Raising a lower bound one operator at a time: some out-of-plane π and unpaired electrons of VH(CN)₂⁻

VH(CN)₂⁻, trigonal planar at the metal. It lies in the yz plane. Bond lengths in Å: C3–N4, C5–N6 1.17. We keep 5 electrons in 5 delocalized ROHF/def2-SVP orbitals of the doublet, named by their main parts, and freeze the other 46. Filled in the mean field: 1 = px(C3) + px(N4) + px(C5) + px(N6), 2 = px(C3) + px(N4) − px(C5) − px(N6). Half filled: 3 = dxy(V). Empty: 4 = px(C3) − px(N4) + px(C5) − px(N6), 5 = px(C3) − px(N4) − px(C5) + px(N6).

Let a_p and b_p remove an up and a down electron from orbital p, and E_pq = a_p†a_q + b_p†b_q. Then H = Σ h_pq E_pq + ½ Σ (pq|rs) (E_pq E_rs − δ_qr E_ps) is defined by these rounded integrals, with h_pq = h_qp and (pq|rs) = (qp|rs) = (rs|pq). Any others are set to zero. That can drop small repulsion integrals, apart from their mean field, which we add to h. With that and the rounding, this H is only a model of the active space. Energies are in millihartree.
h11 = −1244, h22 = −1244, h33 = −1100, h44 = −877, h55 = −856, h14 = −24, h23 = −21, h25 = −24, h35 = −29
(11|11) = 313, (11|22) = 314, (11|33) = 204, (11|44) = 317, (11|55) = 317, (22|22) = 315, (22|33) = 204, (22|44) = 318, (22|55) = 318, (33|33) = 711, (33|44) = 222, (33|55) = 234, (44|44) = 338, (44|55) = 339, (55|55) = 340
(12|12) = 199, (13|13) = 3, (14|14) = 76, (15|15) = 71, (23|23) = 6, (24|24) = 73, (25|25) = 74, (34|34) = 5, (35|35) = 14, (45|45) = 212
(11|14) = −16, (11|23) = −12, (11|25) = −12, (11|35) = 13, (22|14) = −17, (22|23) = −12, (22|25) = −14, (22|35) = 13, (33|14) = 41, (33|23) = 39, (33|25) = 35, (33|35) = −76, (44|14) = −4, (44|23) = −9, (44|35) = 12, (55|23) = −8, (55|25) = 3, (55|35) = 10
(12|13) = −19, (12|15) = −23, (12|24) = −30, (12|34) = 26, (12|45) = 197, (13|15) = 11, (13|24) = 11, (13|34) = −2, (13|45) = −16, (14|23) = 14, (14|25) = 75, (14|35) = −10, (15|24) = 72, (15|34) = −5, (15|45) = −11, (23|25) = 13, (23|35) = −7, (24|34) = −6, (24|45) = −17, (25|35) = −9, (34|45) = 27

E₀ is the lowest energy of this finite-basis H for N↑ = 3 up and N↓ = 2 down electrons. Write u_p = a_p†a_p and d_p = b_p†b_p for the occupations. ⟨H⟩ is linear in the moments, the expectation values of normal-ordered products, which make up the reduced density matrices (RDMs). As H is real, we can take the state to be real, so that a product and its adjoint have the same moment. Minimizing ⟨H⟩ over all values of the moments that meet a chosen set of necessary conditions is a semidefinite program, and gives a lower bound (the variational 2-RDM method, or bootstrap).

The N-representability conditions that we impose are:
- Sum rules: ⟨(N↑ − 3)X⟩ = ⟨(N↓ − 2)X⟩ = 0, where X is 1, a_p†a_q or b_p†b_q.
- Box bounds: a product of occupations has a moment between 0 and 1, and any other moment is within ±0.5.
- ⟨A†A⟩ ≥ 0 for each single operator A that is a product of one or two creators or annihilators.
- The square O†O has ⟨O†O⟩ ≥ 0 for every real combination O of the operators in a chosen basis, so that their moment matrix ⟨A†B⟩ is positive semidefinite. It has a block for each way of changing N↑ and N↓: a†a (with b†b and 1), a†b, b†a, aa, ba, bb, a†a†, a†b†, b†b†, a, b, a† and b†. Complete blocks give the P (pair), Q (hole pair) and G (particle–hole) conditions.

This H is small enough to diagonalize, so we do that first. To make a trial state, we take the main kets of the exact lowest state, and optimize and round their amplitudes. This trial state, which we don't normalize, gives an upper bound. In its kets, pq creates the singlet pair a_p†b_q† + a_q†b_p†, pp creates a_p†b_p†, and a lone p creates a_p†.
ψ = 200|11 22 3⟩ − 18|22 44 3⟩ − 17|11 44 3⟩ − 17|11 55 3⟩ + 17|12 45 3⟩ − 16|22 55 3⟩ + 6|44 55 3⟩ + 4|11 33 5⟩ − 4|12 33 4⟩ + 4|22 33 5⟩ − 3|11 35 2⟩ − 3|22 34 1⟩ − 2|11 44 2⟩ − 2|11 55 2⟩ − 2|22 45 1⟩ − |33 44 5⟩
Its energy is U ≈ −3834.403, and its correlation energy, counted from its first ket, is 51. The orbitals hold 1.94, 1.94, 1.00, 0.06 and 0.06 electrons. By the gap we mean U minus the lower bound, and by a gain or loss a rise or fall of the lower bound. We also solve with complete blocks beforehand, and use that bound and E₀ to judge our progress and decide when to stop.

We start from 20 operators, and add 65 by a quick search that, after each solve, takes the candidate with the highest estimated gain per operator. That gives this basis:
Complete blocks: aa, b†b†
Block a†a: all but u1, u2, a4†a3, u4, u5, d1, d2, b3†b1 and b3†b2
Block a†b: a2†b3, a3†b2, a3†b3, a3†b5, a5†b3
Block b†a: b1†a4, b2†a4, b3†a4, b4†a4
Block ba: b5a1, b2a2, b4a2, b5a2, b2a4, b5a4, b1a5, b2a5, b3a5, b4a5, b5a5
Block a†b†: a1†b4†, a4†b1†, a4†b4†
The bound is then −3848.59.

At each step we look for single operators or small groups that would rule out the current minimizer, and shortlist them, mainly by cheap estimates that use ψ. We try each candidate by solving again, and keep the one that raises the bound most per operator. Those that we show or work through are picked afterwards: the winner, and a sample that favours large gains and violations. Choices are made before rounding, and ties or very near ties are broken arbitrarily. Gains, losses and computed bounds follow from the rounded gaps, so a very small gain or loss shows as zero. Moments, matrix entries, weights and other diagnostics are each rounded from unrounded values, so they can disagree in the last digits, or show as zero when small. Numbers are computed in floating point unless they are called proved. Proved bounds are rounded outwards, and the windows between them come from the printed numbers, as do percentages. By the minimizer we mean the optimal moments, taken near their analytic centre if they aren't unique.

Step 1. The gap is 14.19. We try 29 candidates, and show 11.
(a) The minimizer has ⟨d1a1†a4⟩ = −0.5 (0.00 in ψ; coefficient −32 in ⟨H⟩, counting every term with this moment), ⟨u1⟩ = 0.97, ⟨u4⟩ = 0.04, ⟨d1⟩ = 0.96, ⟨u1d1⟩ = 0.96, ⟨u4d1⟩ = 0.00 and ⟨a1†a4⟩ = 0.00. For O = a1†b1† + a4†b1†,
⟨O†O⟩ = [1 − ⟨u1⟩ − ⟨d1⟩ + ⟨u1d1⟩] + [1 − ⟨u4⟩ − ⟨d1⟩ + ⟨u4d1⟩] + 2[⟨d1a1†a4⟩ − ⟨a1†a4⟩] = 0.03 + 0.00 − 1.00 = −0.97, against 0.03 in ψ.
Adding a1†b1† gains 1.80.
(b) The minimizer has ⟨a4†b1†b2a5⟩ = 0.025 (−0.01 in ψ; coefficient 394 in ⟨H⟩), ⟨u4d1⟩ = 0.003 and ⟨u5d2⟩ = 0.032. For O = b1a4 − 0.6 b2a5,
⟨O†O⟩ = ⟨u4d1⟩ + 0.36⟨u5d2⟩ − 1.2⟨a4†b1†b2a5⟩ = 0.0030 + 0.0115 − 0.0300 = −0.0155, against 0.035 in ψ.
Adding b1a4 gains 0.28.
(c) The minimizer has ⟨a3†b1†b3a4⟩ = 0.5 (0.01 in ψ; coefficient −4 in ⟨H⟩), ⟨u3u4⟩ = 0.03 and ⟨d1d3⟩ = 0.01. For O = a3†a4 − 0.4 b3†b1,
⟨O†O⟩ = [⟨u4⟩ − ⟨u3u4⟩] + 0.16[⟨d1⟩ − ⟨d1d3⟩] − 0.8⟨a3†b1†b3a4⟩ = 0.01 + 0.15 − 0.40 = −0.24, against 0.14 in ψ.
Adding b3†b1 gains 2.58.
Gains from other candidates: u2 → 1.18; a4†a3 → 2.57; u4 → 2.20; a2†b5 → 0.03; a4†b1 → 1.66; b2†a1 → 0.99; b5†a4 → 1.30; a2†b1† and a2†b4† → 0.92.
We keep b3†b1.

The dual solution is a certificate: it writes ⟨H⟩ as the bound plus nonnegative terms, such as weighted squares. A term's slack is its value in ψ, so the slacks add up to the gap and show where the bound, or ψ, falls short. In a tight certificate, an operator's square can therefore have a large weight only if the operator nearly annihilates ψ. A certificate's split into squares isn't unique, so squares that we quote in different places can come from different splits.

Step 2. The gap is 11.61. We try 30 candidates, and show 13.
(a) The minimizer has ⟨u4b3†b5⟩ = 0.5 (0.00 in ψ; coefficient 24 in ⟨H⟩), ⟨u4⟩ = 0.04, ⟨d3⟩ = 0.02 and ⟨d3d5⟩ = 0.00. For O = u4 − b5†b3,
⟨O†O⟩ = ⟨u4⟩ + [⟨d3⟩ − ⟨d3d5⟩] − 2⟨u4b3†b5⟩ = 0.04 + 0.02 − 1.00 = −0.94, against 0.025 in ψ.
Adding u4 gains 2.17.
(b) The minimizer has ⟨a1†b2†b3a4⟩ = −0.09 (−0.02 in ψ; coefficient 28 in ⟨H⟩) and ⟨a3†b2†b3a5⟩ = 0.09 (0.01 in ψ; coefficient −14 in ⟨H⟩). For A = a1†a4, B = a3†a5, C = b3†b2 and D = b5†b2,
⟨A†A⟩ = ⟨u4⟩ − ⟨u1u4⟩ = 0.0196
⟨A†B⟩ = −⟨a1†a5†a4a3⟩ = 0.0019, ⟨B†B⟩ = ⟨u5⟩ − ⟨u3u5⟩ = 0.014
⟨A†C⟩ = ⟨a1†b2†b3a4⟩ = −0.092, ⟨B†C⟩ = ⟨a3†b2†b3a5⟩ = 0.085, ⟨C†C⟩ = ⟨d2⟩ − ⟨d2d3⟩ = 0.95
⟨A†D⟩ = ⟨a1†b2†b5a4⟩ = −0.093, ⟨B†D⟩ = ⟨a3†b2†b5a5⟩ = 0.001, ⟨C†D⟩ = −⟨d2b3†b5⟩ = 0.00, ⟨D†D⟩ = ⟨d2⟩ − ⟨d2d5⟩ = 0.94
So O = A − 0.8B + 0.2C + 0.1D has ⟨O†O⟩ = −0.010, against 0.037 in ψ.
Adding b3†b2 gains 2.01.
(c) The minimizer has ⟨d1a1†a4⟩ = −0.5 (0.00 in ψ; coefficient −32 in ⟨H⟩), ⟨u1⟩ = 0.97, ⟨d1⟩ = 0.96, ⟨u1d1⟩ = 0.96, ⟨u4d1⟩ = 0.01 and ⟨a1†a4⟩ = 0.00. For O = a1†b1† + a4†b1†,
⟨O†O⟩ = [1 − ⟨u1⟩ − ⟨d1⟩ + ⟨u1d1⟩] + [1 − ⟨u4⟩ − ⟨d1⟩ + ⟨u4d1⟩] + 2[⟨d1a1†a4⟩ − ⟨a1†a4⟩] = 0.03 + 0.01 − 1.00 = −0.96, against 0.03 in ψ.
Adding a1†b1† gains 1.82.
Gains from other candidates: u1 → 0.99; d1 and d2 → 1.69; a1†b1 and a1†b4 → 0.89; a2†b1 and a2†b4 → 0.94; b1†a1 → 1.00; b5†a4 → 1.31; b2a1 → 1.00; b1a2 → 1.78; b3a4 → 1.02; b4a4 → 0.76.
We keep u4.

If a square averages to −v at the minimizer, forcing it up to zero should raise the bound by about kv²/2, where k is its stiffness. A new operator often gains more than that, since it allows other squares too. One extra solve gives the stiffness of every square: 1/k = gᵀ(∇²Φ)⁻¹g, where g is the gradient of that average with respect to the independent moments, and Φ = −μ Σ log det is the interior-point solver's barrier, summed over the blocks and scalar inequalities, at the central path's point with μ = gap/200. These estimates can be a poor guide, so we leave them out at steps where box bounds account for much of the gap.

Step 3. The gap is 9.44. We try 30 candidates, and show 10.
Slack in each block or other part of the certificate, leaving out any that rounds to zero: box bounds 2.1, single operators 0.4, a†a 4.6, ba 2.3.
(a) The minimizer has ⟨d1a1†a4⟩ = −0.50 (0.00 in ψ; coefficient −32 in ⟨H⟩), ⟨u3⟩ = 0.99, ⟨u4⟩ = 0.04, ⟨d1⟩ = 0.96, ⟨u1u4⟩ = 0.02, ⟨u3d1⟩ = 0.96 and ⟨u3a1†a4⟩ = 0.00. For O = a1†a4 + 0.8 d1 − 0.6 u3,
⟨O†O⟩ = [⟨u4⟩ − ⟨u1u4⟩] + 0.64⟨d1⟩ + 0.36⟨u3⟩ + 1.6⟨d1a1†a4⟩ − 1.2⟨u3a1†a4⟩ − 0.96⟨u3d1⟩ = 0.02 + 0.61 + 0.36 − 0.80 + 0.00 − 0.92 = −0.73, against 0.066 in ψ.
Adding d1 would give the enlarged matrix the lowest eigenvalue −0.51, whose eigenvector's square has stiffness 37, which suggests a gain of 4.8. It gains 1.74.
(b) The minimizer has ⟨u2b1†b4⟩ = 0.5 (0.01 in ψ; coefficient −34 in ⟨H⟩), ⟨u2⟩ = 0.97, ⟨d4⟩ = 0.03, ⟨d1d4⟩ = 0.01 and ⟨b1†b4⟩ = 0.01. For O = b1†b4 − 0.8 u2 + 0.5,
⟨O†O⟩ = [⟨d4⟩ − ⟨d1d4⟩] + 0.64⟨u2⟩ + 0.25 − 1.6⟨u2b1†b4⟩ + ⟨b1†b4⟩ − 0.8⟨u2⟩ = 0.02 + 0.62 + 0.25 − 0.80 + 0.01 − 0.78 = −0.68, against 0.10 in ψ.
Adding u2 would give eigenvalue −0.48 and stiffness 44, so we expect 5.1. It gains 1.19.
(c) The minimizer has ⟨d2a1†a4⟩ = 0.5 (0.00 in ψ; coefficient −34 in ⟨H⟩), ⟨u1d2⟩ = 0.92 and ⟨u4d2⟩ = 0.03. For O = b2a4 − 0.4 b2a1,
⟨O†O⟩ = ⟨u4d2⟩ + 0.16⟨u1d2⟩ − 0.8⟨d2a1†a4⟩ = 0.03 + 0.15 − 0.40 = −0.22, against 0.17 in ψ.
Adding b2a1 would give eigenvalue −0.21 and stiffness 81, so we expect 1.8. It gains 1.26.
Gains from other candidates: d2 → 1.74; a1†b1 and a1†b4 → 0.98; a2†b1 and a2†b4 → 0.96; b1†a1 → 0.98; b4a4 → 0.79; a1†b1† → 1.93; a1†b2† and a4†b2† → 0.99.
We keep a1†b1†. To see why a1†b1† and a4†b4† go together, note that a1†b1†|22 44 3⟩ = a4†b4†|11 22 3⟩. These kets have amplitudes −18 and 200 in ψ, so they cancel in a1†b1† + 0.09 a4†b4†. Its square averages to 0.0069 in ψ, against 0.015 for a1†b1† alone. The new certificate has a1†b1† in the square of a1†b1† + 0.23 a1†b4† + 0.23 a4†b1† + 0.1 a4†b4†, with weight 4.4.

Step 4. The gap is 7.51. We try 29 candidates, and show 12.
Terms with most slack, taking at most one from each block: the square of b2†b4 + 0.74 b1†b5 + 0.51 b4†b5 + 0.44 a5†a4 + … with weight 58 has 1.5; the square of b2a5 + 0.81 b5a5 + 0.5 b5a2 − 0.18 b3a5 + … with weight 16 has 1.0.
(a) The minimizer has ⟨a1†b2†b3a4⟩ = −0.09 (−0.02 in ψ; coefficient 28 in ⟨H⟩) and ⟨u1u4⟩ = 0.020 (0.014 in ψ). For A = a1†a4, B = b3†b2, C = b4†b1 and D = b5†b2,
⟨A†A⟩ = ⟨u4⟩ − ⟨u1u4⟩ = 0.0181
⟨A†B⟩ = ⟨a1†b2†b3a4⟩ = −0.090, ⟨B†B⟩ = ⟨d2⟩ − ⟨d2d3⟩ = 0.95
⟨A†C⟩ = ⟨a1†b1†b4a4⟩ = −0.087, ⟨B†C⟩ = −⟨b1†b3†b4b2⟩ = 0.01, ⟨C†C⟩ = ⟨d1⟩ − ⟨d1d4⟩ = 0.95
⟨A†D⟩ = ⟨a1†b2†b5a4⟩ = −0.092, ⟨B†D⟩ = −⟨d2b3†b5⟩ = 0.00, ⟨C†D⟩ = −⟨b1†b5†b4b2⟩ = 0.02, ⟨D†D⟩ = ⟨d2⟩ − ⟨d2d5⟩ = 0.94
So O = A + 0.1B + 0.1C + 0.1D has ⟨O†O⟩ = −0.0067, against 0.0070 in ψ.
Adding b3†b2 would give eigenvalue −0.017 and stiffness 5800, so we expect 0.84. It gains 1.91.
(b) The minimizer has ⟨a4†b4†b5a5⟩ = −0.026 (0.01 in ψ; coefficient 424 in ⟨H⟩), ⟨u2d2⟩ = 0.92, ⟨u4d4⟩ = 0, ⟨u5d5⟩ = 0.01, ⟨a2†b2†b4a4⟩ = −0.09 and ⟨a2†b2†b5a5⟩ = −0.08. For O = b4a4 + 0.8 b5a5 + 0.2 b2a2,
⟨O†O⟩ = ⟨u4d4⟩ + 0.64⟨u5d5⟩ + 0.04⟨u2d2⟩ + 1.6⟨a4†b4†b5a5⟩ + 0.4⟨a2†b2†b4a4⟩ + 0.32⟨a2†b2†b5a5⟩ = 0.000 + 0.006 + 0.037 − 0.042 − 0.036 − 0.026 = −0.061, against 0.025 in ψ.
Adding b4a4 would give eigenvalue −0.041 and stiffness 800, so we expect 0.67. It gains 0.74.
Gains from other candidates: u1 → 0.16; u2 → 0.29; a4†a3 → 0.42; d1 → 0.74; d2 → 0.74; b2†a2 and b2†a5 → 0.57; b5a3 → 0.22; a2†b1† and a5†b1† → 0.57; a2†b2†, a2†b5† and a5†b2† → 1.21; a3†b2† → 0.04.
We keep b3†b2.

Step 5. The gap is 5.60. We try 29 candidates, and show 12.
Terms with most slack: the square of b2†b4 + 0.73 b1†b5 + 0.51 a5†a4 + 0.32 b4†b5 + … with weight 51 has 1.5; the square of b2a5 + 0.77 b5a5 + 0.52 b5a2 + 0.2 b3a5 + … with weight 16 has 1.0.
(a) The minimizer has ⟨d1a2†a5⟩ = −0.160 (0.00 in ψ; coefficient −24 in ⟨H⟩), ⟨u2d1⟩ = 0.93 and ⟨u5d1⟩ = 0.016. For O = b1a5 + 0.2 b1a2,
⟨O†O⟩ = ⟨u5d1⟩ + 0.04⟨u2d1⟩ + 0.4⟨d1a2†a5⟩ = 0.0160 + 0.0372 − 0.0640 = −0.0108, against 0.052 in ψ.
Adding b1a2 would give eigenvalue −0.042 and stiffness 490, so we expect 0.43. It gains 1.06.
(b) The minimizer has ⟨u5b2†b5⟩ = −0.021 (0.000 in ψ; coefficient 6 in ⟨H⟩). For A = b2†b5, B = u5, C = a4†a1 and D = a5†a2,
⟨A†A⟩ = ⟨d5⟩ − ⟨d2d5⟩ = 0.0166
⟨A†B⟩ = ⟨u5b2†b5⟩ = −0.0209, ⟨B†B⟩ = ⟨u5⟩ = 0.036
⟨A†C⟩ = ⟨a1†b2†b5a4⟩ = −0.097, ⟨B†C⟩ = ⟨u5a1†a4⟩ = −0.001, ⟨C†C⟩ = ⟨u1⟩ − ⟨u1u4⟩ = 0.95
⟨A†D⟩ = ⟨a2†b2†b5a5⟩ = −0.080, ⟨B†D⟩ = ⟨a2†a5⟩ = −0.014, ⟨C†D⟩ = −⟨a1†a5†a4a2⟩ = 0.02, ⟨D†D⟩ = ⟨u2⟩ − ⟨u2u5⟩ = 0.95
So O = A + 0.5B + 0.1C + 0.1D has ⟨O†O⟩ = −0.013, against 0.0081 in ψ.
Adding u5 would give eigenvalue −0.015 and stiffness 4000, so we expect 0.45. It gains 1.07.
(c) The minimizer has ⟨a4†b4†b5a5⟩ = −0.030 (0.01 in ψ; coefficient 424 in ⟨H⟩), ⟨u4d4⟩ = 0 and ⟨u5d5⟩ = 0.012. For O = b4a4 + 0.8 b5a5,
⟨O†O⟩ = ⟨u4d4⟩ + 0.64⟨u5d5⟩ + 1.6⟨a4†b4†b5a5⟩ = 0.000 + 0.008 − 0.048 = −0.040, against 0.046 in ψ.
Adding b4a4 would give eigenvalue −0.044 and stiffness 820, so we expect 0.79. It gains 0.83.
Gains from other candidates: d1 → 0.63; d2 → 0.63; b1†a5 → 0.12; b2†a2 and b2†a5 → 0.50; b1a1 → 0.14; b4a1 → 0.03; b2a3 → 0.11; a2†b2†, a2†b5† and a5†b2† → 1.19; a3†b2† → 0.03.
We keep u5.

Step 6. The gap is 4.53. We try 29 candidates, and show 9.
add | lowest eigenvector of the enlarged matrix | eigenvalue −v | eigenvector's square in ψ | k | kv²/2 | gain
u2 | 0.7 b2†b5 − 0.6 u2 + 0.3 u3 + 0.3 + … | −0.085 | 0.012 | 71 | 0.26 | 0.25
d1 | 0.7 a2†a5 + 0.6 d1 − 0.3 u3 − 0.3 + … | −0.10 | 0.013 | 45 | 0.23 | 0.29
d2 | 0.7 a2†a5 − 0.6 d2 + 0.3 u3 + 0.3 + … | −0.10 | 0.015 | 50 | 0.25 | 0.29
b2†a2, b2†a5 | 0.7 b2†a5 + 0.7 b2†a2 + 0.1 b1†a4 + … | −0.11 | 0.016 | 49 | 0.30 | 0.34
b2†a5 | 0.7 b1†a4 + 0.7 b2†a5 − 0.03 b4†a4 | −0.014 | 0.030 | 570 | 0.06 | 0.09
b4a4 | 0.7 b4a4 + 0.6 b5a5 − 0.2 b2a5 − 0.2 b5a2 + … | −0.041 | 0.015 | 910 | 0.76 | 0.68
a2†b2†, a2†b5†, a5†b2† | 0.7 a2†b2† − 0.5 a5†b2† − 0.4 a2†b5† + 0.09 a1†b1† + … | −0.16 | 0.011 | 210 | 2.7 | 1.00
a2†b2†, a5†b2† | 0.8 a2†b2† − 0.6 a5†b2† + 0.1 a1†b1† + 0.07 a4†b4† + … | −0.12 | 0.011 | 55 | 0.40 | 0.45
a5†b5† | a1†b1† + 0.1 a1†b4† + 0.1 a4†b1† + 0.09 a5†b5† + … | −0.0081 | 0.0016 | 1200 | 0.04 | 0.05
We keep b4a4. Note that b4a4|11 44 3⟩ = b2a2|11 22 3⟩. These kets have amplitudes −17 and 200 in ψ, so they cancel in b4a4 + 0.085 b2a2. Its square averages to 0.0083 in ψ, against 0.015 for b4a4 alone. The new certificate has b4a4 in the square of b4a4 + 0.98 b5a5 − 0.28 b2a5 + 0.11 b2a2 + …, with weight 15, and its cross terms with b4a4 supply −8.3 of the coefficient −34 of ⟨a4†b4†b2a5⟩ in ⟨H⟩.

Step 7. The gap is 3.85. We try 29 candidates.
Slack by part: box bounds 0.02, single operators 0.30, a†a 1.69, a†b 0.01, ba 1.79, a†b† 0.04.
Terms with most slack: the square of b4a5 + 0.98 b5a4 − 0.14 b1a5 + 0.05 b4a2 + … with weight 14 has 0.8; the square of b2†b4 + 0.87 b1†b5 + 0.68 a2†a4 + 0.56 a1†a5 + … with weight 91 has 0.5.
As a check, we then solve for each operator not yet in block a†b, with these gains: a1†b1 → 0.00; a1†b2 → 0.00; a1†b3 → 0.00; a1†b4 → 0.00; a1†b5 → 0.00; a2†b1 → 0.00; a2†b2 → 0.00; a2†b4 → 0.00; a2†b5 → 0.02; a3†b1 → 0.00; a3†b4 → 0.00; a4†b1 → 0.01; a4†b2 → 0.00; a4†b3 → 0.00; a4†b4 → 0.00; a4†b5 → 0.00; a5†b1 → 0.00; a5†b2 → 0.05; a5†b4 → 0.00; a5†b5 → 0.00.
And for each not yet in block ba: b1a1 → 0.03; b2a1 → 1.08; b3a1 → 0.01; b4a1 → 0.01; b1a2 → 1.11; b3a2 → 0.00; b1a3 → 0.01; b2a3 → 0.02; b3a3 → 0.00; b4a3 → 0.00; b5a3 → 0.00; b1a4 → 0.01; b3a4 → 0.00.
The best of these is also the best of our candidates. We keep b1a2.

Step 8. The gap is 2.742. We try 29 candidates, and show 12.
(a) The minimizer has ⟨a4†b5†b4a5⟩ = 0.003 (0.014 in ψ; coefficient 424 in ⟨H⟩), ⟨u1d2⟩ = 0.94, ⟨u2d1⟩ = 0.94, ⟨u4d5⟩ = 0.014, ⟨u5d4⟩ = 0.013, ⟨a1†b2†b1a2⟩ = 0.01, ⟨a1†b2†b5a4⟩ = −0.094, ⟨a1†b2†b4a5⟩ = −0.090, ⟨a2†b1†b5a4⟩ = −0.087 and ⟨a2†b1†b4a5⟩ = −0.089. For O = b5a4 + b4a5 + 0.2 b2a1 + 0.2 b1a2,
⟨O†O⟩ = ⟨u4d5⟩ + ⟨u5d4⟩ + 0.04⟨u1d2⟩ + 0.04⟨u2d1⟩ + 2⟨a4†b5†b4a5⟩ + 0.4⟨a1†b2†b5a4⟩ + 0.4⟨a2†b1†b5a4⟩ + 0.4⟨a1†b2†b4a5⟩ + 0.4⟨a2†b1†b4a5⟩ + 0.08⟨a1†b2†b1a2⟩ = 0.102 (diagonal) − 0.137 (cross terms) = −0.035, against 0.0022 in ψ.
Adding b2a1 would give eigenvalue −0.020 and stiffness 1300, so we expect 0.26. It gains 0.453.
(b) The minimizer has ⟨a3†b2†b3a5⟩ = 0.055 (0.01 in ψ; coefficient −14 in ⟨H⟩), ⟨u3d2⟩ = 0.97 and ⟨u5d3⟩ = 0.0019. For O = b3a5 − 0.06 b2a3,
⟨O†O⟩ = ⟨u5d3⟩ + 0.0036⟨u3d2⟩ − 0.12⟨a3†b2†b3a5⟩ = 0.00190 + 0.00349 − 0.00660 = −0.00121, against 0.0028 in ψ.
Adding b2a3 would give eigenvalue −0.0025 and stiffness 1500, so we expect 0.005. It gains 0.017.
(c) The minimizer has ⟨d2a2†a5⟩ = 0.12 (0.00 in ψ; coefficient −28 in ⟨H⟩), ⟨u2⟩ = 0.97, ⟨u5⟩ = 0.03, ⟨u2d2⟩ = 0.95, ⟨u5d2⟩ = 0.02 and ⟨a2†a5⟩ = −0.01. For O = b2†a2 + b2†a5,
⟨O†O⟩ = [⟨u2⟩ − ⟨u2d2⟩] + [⟨u5⟩ − ⟨u5d2⟩] + 2[⟨a2†a5⟩ − ⟨d2a2†a5⟩] = 0.02 + 0.01 − 0.26 = −0.23, against 0.027 in ψ.
Adding b2†a2 and b2†a5 would give eigenvalue −0.12 and stiffness 84, so we expect 0.60. They gain 0.290, though neither helps alone.
Gains from other candidates: u1 → 0.279; u1 and u2 → 0.279; u2 → 0.279; d1 → 0.335; d2 → 0.335; a2†b5 → 0.018; b1a1 → 0.445; a2†b2†, a2†b5† and a5†b2† → 0.582; a5†b5† → 0.014.
We keep b2a1.

Step 9. The gap is 2.289. We try 29 candidates, and show 7.
Slack by part: box bounds 0.02, single operators 0.05, a†a 1.05, ba 1.15, a†b† 0.02.
(a) The minimizer has ⟨a1†b1†b5a5⟩ = −0.117 (−0.08 in ψ; coefficient 142 in ⟨H⟩), ⟨a4†b4†b5a5⟩ = 0.004 (0.014 in ψ; coefficient 424 in ⟨H⟩), ⟨a2†b2†b4a4⟩ = −0.105 (−0.082 in ψ; coefficient 146 in ⟨H⟩), ⟨u1d1⟩ = 0.96, ⟨u2d2⟩ = 0.97, ⟨u4d4⟩ = 0.018, ⟨u5d5⟩ = 0.008, ⟨a1†b1†b2a2⟩ = 0.00, ⟨a1†b1†b4a4⟩ = −0.093 and ⟨a2†b2†b5a5⟩ = −0.077. For O = b5a5 + 0.7 b4a4 + 0.2 b1a1 + 0.2 b2a2,
⟨O†O⟩ = ⟨u5d5⟩ + 0.49⟨u4d4⟩ + 0.04⟨u1d1⟩ + 0.04⟨u2d2⟩ + 1.4⟨a4†b4†b5a5⟩ + 0.4⟨a1†b1†b5a5⟩ + 0.4⟨a2†b2†b5a5⟩ + 0.28⟨a1†b1†b4a4⟩ + 0.28⟨a2†b2†b4a4⟩ + 0.08⟨a1†b1†b2a2⟩ = 0.094 (diagonal) − 0.127 (cross terms) = −0.033, against 0.0065 in ψ.
Adding b1a1 would give eigenvalue −0.022 and stiffness 5100, so we expect 1.2. It gains 1.190.
(b) The minimizer has ⟨d2a2†a5⟩ = 0.098 (0.00 in ψ; coefficient −28 in ⟨H⟩), ⟨u3⟩ = 1.00, ⟨u5⟩ = 0.03, ⟨d2⟩ = 0.97, ⟨u2u5⟩ = 0.01, ⟨u3d2⟩ = 0.97 and ⟨u3a2†a5⟩ = −0.007. For O = a2†a5 − 0.8 d2 + 0.7 u3,
⟨O†O⟩ = [⟨u5⟩ − ⟨u2u5⟩] + 0.64⟨d2⟩ + 0.49⟨u3⟩ − 1.6⟨d2a2†a5⟩ + 1.4⟨u3a2†a5⟩ − 1.12⟨u3d2⟩ = 0.020 + 0.621 + 0.490 − 0.157 − 0.010 − 1.086 = −0.122, against 0.038 in ψ.
Adding d2 would give eigenvalue −0.080 and stiffness 100, so we expect 0.32. It gains 0.270.
Gains from other candidates: u1 and u2 → 0.264; b2†a2 and b2†a5 → 0.233; b3a2 → 0.001; a2†b2†, a2†b5† and a5†b2† → 0.529; a2†b2† and a5†b2† → 0.213.
We keep b1a1. Note that b4a4|22 44 3⟩ = b1a1|11 22 3⟩. These kets have amplitudes −18 and 200 in ψ, so they cancel in b4a4 + 0.09 b1a1. Its square averages to 0.0074 in ψ, against 0.015 for b4a4 alone. The new certificate has b1a1 in the square of b5a5 + 0.91 b4a4 + 0.17 b2a2 + 0.16 b1a1 + …, with weight 70, and its cross terms with b1a1 supply 23 of the coefficient 142 of ⟨a1†b1†b5a5⟩ in ⟨H⟩.

Step 10. The gap is 1.099. We try 30 candidates, and show 10.
Slack by part: box bounds 0.02, single operators 0.02, a†a 0.80, a†b 0.01, ba 0.22, a†b† 0.03.
Terms with most slack: the square of d3 + 0.95 u3 + 0.62 b2†b3 − 0.97 + … with weight 116 has 0.18; the square of b5a4 + 0.97 b4a5 + 0.18 b1a2 + 0.17 b2a1 + … with weight 51 has 0.10.
add | eigenvector | −v | in ψ | k | kv²/2 | gain
u1 | 0.7 b2†b5 + 0.6 u1 − 0.3 u3 − 0.3 + … | −0.044 | 0.0066 | 68 | 0.066 | 0.144
u1, u2 | 0.7 b2†b5 − 0.5 u2 + 0.5 u1 − 0.07 b1†b4 + … | −0.082 | 0.017 | 39 | 0.13 | 0.144
u2 | 0.7 b2†b5 − 0.6 u2 + 0.3 u3 + 0.3 + … | −0.046 | 0.0077 | 99 | 0.10 | 0.144
a4†a3 | 0.7 b2†b4 + 0.6 b1†b3 + 0.2 b1†b5 − 0.05 a4†a3 + … | −0.0026 | 0.0024 | 10000 | 0.034 | 0.182
d2 | 0.7 a2†a5 − 0.6 d2 + 0.3 u3 + 0.3 + … | −0.041 | 0.0074 | 53 | 0.045 | 0.141
a1†b1 | 0.7 a1†b1 − 0.5 a3†b2 − 0.4 a3†b5 + 0.3 a3†b3 + … | −0.0052 | 0.0062 | 560 | 0.008 | 0.014
a1†b2, a1†b5 | 0.7 a1†b2 − 0.7 a1†b5 | −0.045 | 0.014 | 97 | 0.10 | 0.057
b1a4 | 0.7 b1a4 + 0.6 b2a5 + 0.2 b5a5 + 0.2 b5a2 + … | −0.0060 | 0.0038 | 880 | 0.016 | 0.033
a2†b2†, a2†b5†, a5†b2† | 0.7 a2†b2† − 0.5 a2†b5† − 0.5 a5†b2† − 0.06 a1†b1† + … | −0.083 | 0.0082 | 140 | 0.48 | 0.283
a2†b2†, a5†b2† | 0.7 a2†b2† − 0.7 a5†b2† − 0.1 a4†b1† − 0.08 a1†b1† + … | −0.054 | 0.0066 | 95 | 0.14 | 0.120
We keep a4†a3.

Step 11. The gap is 0.917. We try 30 candidates, and show 8.
add | eigenvector | −v | in ψ | k | kv²/2 | gain
u1 | 0.7 b2†b5 + 0.6 u1 − 0.3 u3 − 0.3 + … | −0.044 | 0.0065 | 45 | 0.044 | 0.153
u2 | 0.7 b2†b5 − 0.6 u2 + 0.3 u3 + 0.3 + … | −0.046 | 0.0075 | 67 | 0.071 | 0.153
d1, d2 | 0.7 a2†a5 + 0.5 d1 − 0.5 d2 + 0.08 b2†b5 + … | −0.070 | 0.017 | 24 | 0.059 | 0.127
d2 | 0.7 a2†a5 − 0.6 d2 + 0.3 u3 + 0.3 + … | −0.039 | 0.0072 | 74 | 0.056 | 0.127
a1†b2, a1†b5 | 0.7 a1†b2 − 0.7 a1†b5 | −0.046 | 0.014 | 99 | 0.10 | 0.058
a2†b2†, a2†b5† | 0.7 a2†b2† − 0.7 a2†b5† − 0.1 a1†b4† − 0.07 a1†b1† + … | −0.057 | 0.0081 | 100 | 0.16 | 0.136
a2†b2†, a2†b5†, a5†b2† | 0.7 a2†b2† − 0.5 a2†b5† − 0.5 a5†b2† − 0.06 a1†b4† + … | −0.080 | 0.0083 | 140 | 0.45 | 0.279
a2†b2†, a5†b2† | 0.7 a2†b2† − 0.7 a5†b2† − 0.1 a4†b1† − 0.07 a1†b1† + … | −0.051 | 0.0067 | 97 | 0.13 | 0.107
We keep u1.

Step 12. The gap is 0.764. We try 29 candidates, and show 9.
Terms with most slack: the square of b1†b4 + a1†a4 + 0.95 a2†a5 + 0.94 b2†b5 + … with weight 45 has 0.17; the square of b5a4 + b4a5 + 0.18 b1a2 + 0.17 b2a1 + … with weight 54 has 0.07.
(a) The minimizer has ⟨u4d1⟩ = 0.0031 (0.014 in ψ), ⟨u5d2⟩ = 0.012 and ⟨a4†b1†b2a5⟩ = −0.0106. For O = b1a4 + 0.7 b2a5,
⟨O†O⟩ = ⟨u4d1⟩ + 0.49⟨u5d2⟩ + 1.4⟨a4†b1†b2a5⟩ = 0.0031 + 0.0059 − 0.0148 = −0.0058, against 0.0014 in ψ.
Adding b1a4 would give eigenvalue −0.0056 and stiffness 690, so we expect 0.011. It gains 0.043.
(b) The minimizer has ⟨a1†b4†b3a5⟩ = 0.0047 (0.000 in ψ; coefficient −10 in ⟨H⟩), ⟨u1d4⟩ = 0.0064 (0.014 in ψ), ⟨u2d5⟩ = 0.010, ⟨u5d3⟩ = 0.003, ⟨a1†b4†b5a2⟩ = −0.0078 and ⟨a2†b5†b3a5⟩ = 0.0012. For O = b4a1 − 0.9 b3a5 + 0.7 b5a2,
⟨O†O⟩ = ⟨u1d4⟩ + 0.81⟨u5d3⟩ + 0.49⟨u2d5⟩ − 1.8⟨a1†b4†b3a5⟩ + 1.4⟨a1†b4†b5a2⟩ − 1.26⟨a2†b5†b3a5⟩ = 0.0064 + 0.0024 + 0.0049 − 0.0085 − 0.0109 − 0.0015 = −0.0072, against 0.0037 in ψ.
Adding b4a1 would give eigenvalue −0.0046 and stiffness 300, so we expect 0.003. It gains 0.002.
(c) The minimizer has ⟨a3†b2†b3a5⟩ = 0.060 (0.01 in ψ; coefficient −14 in ⟨H⟩), ⟨u3d2⟩ = 0.97 and ⟨u5d3⟩ = 0.0027. For O = b3a5 − 0.06 b2a3,
⟨O†O⟩ = ⟨u5d3⟩ + 0.0036⟨u3d2⟩ − 0.12⟨a3†b2†b3a5⟩ = 0.00270 + 0.00349 − 0.00720 = −0.00101, against 0.0028 in ψ.
Adding b2a3 would give eigenvalue −0.0024 and stiffness 130, so we expect less than 0.001. It gains 0.024.
Gains from other candidates: d1 → 0.182; d2 → 0.182; a1†b1 → 0.002; b1†a2 and b1†a5 → 0.083; b3a4 → 0.006; a2†b1† and a5†b1† → 0.090.
We keep d1.

Step 13. The gap is 0.582. We try 25 candidates, and show 8.
Slack by part: single operators 0.02, a†a 0.53, a†b 0.01, ba 0.02.
add | eigenvector | −v | in ψ | k | kv²/2 | gain
a1†b1, a2†b2 | 0.6 a1†b1 − 0.5 a3†b5 + 0.5 a2†b2 + 0.3 a3†b2 + … | −0.0066 | 0.00076 | 140 | 0.003 | 0.012
a1†b4 | 0.8 a2†b3 − 0.4 a3†b5 + 0.3 a3†b3 − 0.2 a1†b4 + … | −0.00081 | 0.00011 | 3900 | 0.001 | 0.002
a5†b2 | 0.9 a3†b3 + 0.3 a5†b3 − 0.2 a3†b2 + 0.05 a5†b2 + … | −0.00065 | 0.0015 | 120000 | 0.025 | 0.029
b2a3 | 0.9 b3a5 + 0.4 b5a5 + 0.1 b4a4 − 0.06 b2a3 + … | −0.0024 | 0.0017 | 4000 | 0.012 | 0.025
b1a4 | 0.6 b3a5 + 0.5 b5a5 + 0.4 b1a4 − 0.3 b4a4 + … | −0.00049 | 0.0020 | 640 | <0.001 | 0.001
b3b2, b5b2 | b3b2 − 0.3 b5b2 | −0.00074 | 0.00015 | 43000 | 0.012 | 0.015
a2†a5†, a3†a5† | a3†a5† + 0.2 a2†a5† | −0.00036 | 0.00016 | 100000 | 0.006 | 0.014
a2†b2†, a5†b5† | 0.8 a2†b2† + 0.6 a1†b1† − 0.2 a1†b4† + 0.1 a4†b4† + … | −0.0076 | 0.0013 | 72 | 0.002 | 0.000
We keep a5†b2.

Step 14. The gap is 0.553. We try 25 candidates, and show 10.
add | eigenvector | −v | in ψ | k | kv²/2 | gain
a1†b1 | 0.8 a3†b5 − 0.5 a1†b1 − 0.2 a2†b3 + 0.1 a3†b2 + … | −0.0039 | 0.0039 | 420 | 0.003 | 0.004
a1†b4 | 0.7 a3†b3 + 0.6 a2†b3 − 0.3 a1†b4 − 0.2 a3†b5 + … | −0.0016 | 0.0013 | 3000 | 0.004 | 0.009
a2†b2 | a3†b2 + 0.2 a2†b2 + 0.1 a2†b3 − 0.09 a3†b3 + … | −0.00089 | 0.00031 | 6100 | 0.002 | 0.008
a4†b1 | 0.9 a3†b3 − 0.4 a2†b3 + 0.1 a5†b3 + 0.05 a4†b1 + … | −0.0020 | 0.0017 | 11000 | 0.022 | 0.043
b3a2 | 0.7 b4a4 − 0.5 b3a2 − 0.4 b3a5 + 0.3 b5a2 + … | −0.00065 | 0.00080 | 2400 | 0.001 | 0.001
b2a3 | 0.9 b3a5 + 0.4 b5a5 + 0.1 b4a4 − 0.05 b2a3 + … | −0.0023 | 0.0014 | 3700 | 0.010 | 0.022
b5a3 | 0.8 b3a5 − 0.5 b4a4 − 0.1 b5a2 − 0.1 b5a3 + … | −0.00031 | 0.0011 | 1600 | <0.001 | 0.001
b5b1, b4b2 | 0.7 b5b1 + 0.7 b4b2 | −0.0012 | 0.00001 | 3000 | 0.002 | 0.000
a3†b2† | 0.8 a3†b2† − 0.6 a1†b4† + 0.2 a1†b1† − 0.1 a4†b1† + … | −0.0032 | 0.0052 | 320 | 0.002 | 0.001
a5†b2† | 0.7 a4†b1† + 0.6 a5†b2† − 0.3 a1†b1† + 0.1 a1†b4† + … | −0.0014 | 0.0011 | 210 | <0.001 | 0.000
We keep a4†b1.

With 14 operators added, the bound is −3834.913 and the gap is 0.510. We stop here, because little is left to gain in this way.

To judge what completing one block would gain, we can add up kv²/2 over the negative eigenvectors that it would have at the last minimizer:
block | lowest eigenvalue | Σ kv²/2 | gain
a†a | 0 | 0 | 0.000
a†b | −0.013 | 0.028 | 0.242
b†a | −0.0086 | 0.004 | 0.032
ba | −0.0044 | 0.012 | 0.065
bb | −0.00049 | <0.001 | 0.121
a†a† | −0.0011 | 0.002 | 0.147
a†b† | −0.0088 | 0.013 | 0.052
Completing every block, which gives all of P, Q and G, would leave a gap of 0.228. Adding the T1 and T2 conditions as well, ⟨O†O + OO†⟩ ≥ 0 for every cubic O, would leave 0.157.

Call an orbital full if it holds over 1.5 electrons in ψ, empty if under 0.5, and otherwise half-full. This is what the bound loses when a whole class of operators is taken out of the basis, leaving aside the constant and any linear operators:
takes electrons from | puts them into | operators | loss
full | full | 6 | 1090
half-full | full | 5 | 43.3
empty | full | 10 | 269.6
full | half-full | 5 | 12.98
half-full | half-full | 3 | 319
empty | half-full | 6 | 48.1
full | empty | 10 | 34.3
half-full | empty | 5 | 20.89
empty | empty | 9 | 756
full, full | – | 5 | 2.161
full, half-full | – | 2 | 0.000
empty, full | – | 10 | 0.007
empty, half-full | – | 3 | 0.000
empty, empty | – | 5 | 2.97
– | full, full | 2 | 0.000
– | empty, full | 6 | 0.000
– | empty, empty | 2 | 0.000
– | full, half-full | 2 | 0.000
– | empty, half-full | 2 | 0.000

The sum-of-squares certificate for the conditions that we chose, rounded to rational numbers and verified in exact arithmetic, proves E₀ ≥ −3834.913. These are some of its main squares:
weight | operator | slack
205 | a1†a5 + 0.98 a2†a4 + 0.34 b2†b4 + 0.34 b1†b5 + … | 0.03
201 | a2†a5 + 0.99 a1†a4 + 0.33 b1†b4 + 0.33 b2†b5 + … | 0.04
183 | b4†b5 + 0.93 b5†b4 + 0.93 b1†b2 + 0.91 b2†b1 + … | 0.04
176 | b2†b5 + 0.98 b1†b4 + 0.17 a4†a1 + 0.17 a5†a2 + … | 0.03
172 | b2†b4 + 0.99 b1†b5 + 0.17 a4†a2 + 0.17 a5†a1 + … | 0.02
133 | a4†a5 + 0.92 a5†a4 + 0.9 a1†a2 + 0.9 a2†a1 + … | 0.05
Since a1†a5 takes an electron from the nearly empty orbital 5, it nearly annihilates ψ, and its square averages to only 0.014 there.

With the trial state, we have proved −3834.913 ≤ E₀ ≤ −3834.402, a window of 0.511, or 1.0% of ψ's correlation energy. Our earlier diagonalization gave E₀ ≈ −3834.560, so the lower bound is off by 0.353 and the upper by 0.158.